A nuclear rotor with two frozen quasiparticles at spin 17: bounds from sums of squares

A rigid core with rotational constants a_k = 3, 12, 4 carries a fixed angular momentum j = (9/2, 0, 9/2). Its energy is Σ a_k (S_k − j_k)², less the constant 141.75. On the 35 states of S = 17, with [S_x, S_y] = iS_z,
H = 3 S_x² + 12 S_y² + 4 S_z² − 27 S_x − 36 S_z.
Bound the lowest eigenvalue E.

Bounds are rounded outwards (lower ones down, upper ones up). Gaps and percentages come from the printed numbers, unless stated otherwise.

A coherent state along the unit vector n has ⟨S_x²⟩ = 280.5 n_x² + 8.5, so ⟨H⟩ = 841.5 n_x² + 3366 n_y² + 1122 n_z² − 459 n_x − 612 n_z + 161.5. At n = (√0.6975, 0, 0.55), E ≤ 368.0. At the unrounded minimum the curvatures of ⟨H⟩/S are 55.34 and 329.4, so harmonic fluctuations would lower its 367.91 by (√329.4 − √55.34)²/4, to 339.23 (uncertified). With m the projection on the unrounded best n, the states m = 16 and 15 lie 192 and 376 above m = 17, and |⟨17|H|15⟩| ≈ 98.3. Mixing m ≥ 15 gives E ≤ 343.72, m ≥ 13 gives E ≤ 339.04, m ≥ 9 gives E ≤ 337.82 and m ≥ 1 gives E ≤ 337.75.

Berezin–Lieb. H is an integral over coherent-state projectors, which resolve the identity, of a function found by S_x → 18 n_x and S_x² → 18·18.5 n_x² − 9. So E is at least that function's minimum on the sphere. The function is 999 n_x² + 3996 n_y² + 1332 n_z² − 486 n_x − 648 n_z − 171. Adding −712.62 (n² − 1) and completing squares, E ≥ −171 + 712.62 − 243²/286.38 − 324²/619.38 ≥ 165.9.

Real squares. Adding −2.1 times the Casimir S_x² + S_y² + S_z² = 306 gives H − 642.6 = 0.9 S_x² + 9.9 S_y² + 1.9 S_z² − 27 S_x − 36 S_z. Completing each square, E ≥ 642.6 − 13.5²/0.9 − 18²/1.9 ≥ 269.5. Equality would need the sharp values S_x = 15, S_y = 0 and S_z ≈ 9.47, against ΔS_y ΔS_z ≥ |⟨S_x⟩|/2 = 7.5.

Complex squares are positive too, and bring in the commutators:
A = 0.835 S_x + 1.21 iS_y − 11.575, A†A = 0.697225 S_x² + 1.4641 S_y² − 19.33025 S_x − 1.01035 S_z + 133.980625,
B = 1.835 S_z − 3.85 iS_y − 17.395, B†B = 14.8225 S_y² + 3.367225 S_z² − 7.06475 S_x − 63.83965 S_z + 302.586025.
With −2.165 times the Casimir,
H − 662.49 = 0.835 S_x² + 9.835 S_y² + 1.835 S_z² − 27 S_x − 36 S_z = A†A/0.835 + B†B/1.835 + r S_y² − 11.575²/0.835 − 17.395²/1.835,
where r = 9.835 − 1.21²/0.835 − 3.85²/1.835 ≈ 0.0039 > 0. So E ≥ 662.49 − 11.575²/0.835 − 17.395²/1.835 ≥ 337.13.

Diagonalization gives E ≤ 337.7496, which is about 30.2 below the best coherent state's 367.91. Gaps are shares of that 30.2. The ground state's unrounded moments give ⟨A†A/0.835⟩ ≈ 0.46, ⟨B†B/1.835⟩ ≈ 0.14 and ⟨r S_y²⟩ ≈ 0.013. The harmonic estimate is too high by 4.9%. The best sums of squares of polynomials of degree d in the spin give these bounds, beside the (uncertified) moments of their dual solutions. Each row has its own certificate, which isn't printed, so d = 1 can beat the rounded squares above.
d | operators | E ≥ | gap | ⟨S_x²⟩ | ⟨S_y²⟩ | ⟨S_z²⟩ | ⟨S_x⟩ | ⟨S_z⟩ | time
1 | 4 | 337.1508 | 2.0% | 198.37 | 3.29 | 104.34 | 13.84 | 9.48 | 20 ms
2 | 9 | 337.7492 | 0.0013% | 198.85 | 3.38 | 103.77 | 13.85 | 9.46 | 80 ms
exact | – | 337.7495 | – | 198.85 | 3.38 | 103.77 | 13.85 | 9.46 | –

For other spins, with the linear terms multiplied by S/17, the energy, that scale and each method's gap are below. The row S = 17 uses the figures above, and the others unrounded ones.
S | E ≤ | scale | Berezin–Lieb | real squares | d = 1 | d = 2
4 | 37.0 | 7.43 | 589% | 208% | 9.4% | 0.11%
17/2 | 110.1 | 15.3 | 575% | 220% | 4.0% | ≤0.01%
17 | 337.8 | 30.2 | 569% | 226% | 2.0% | 0.0013%
34 | 1145.0 | 59.9 | 567% | 229% | 0.99% | ≤0.01%
68 | 4166.0 | 119 | 565% | 230% | 0.49% | ≤0.01%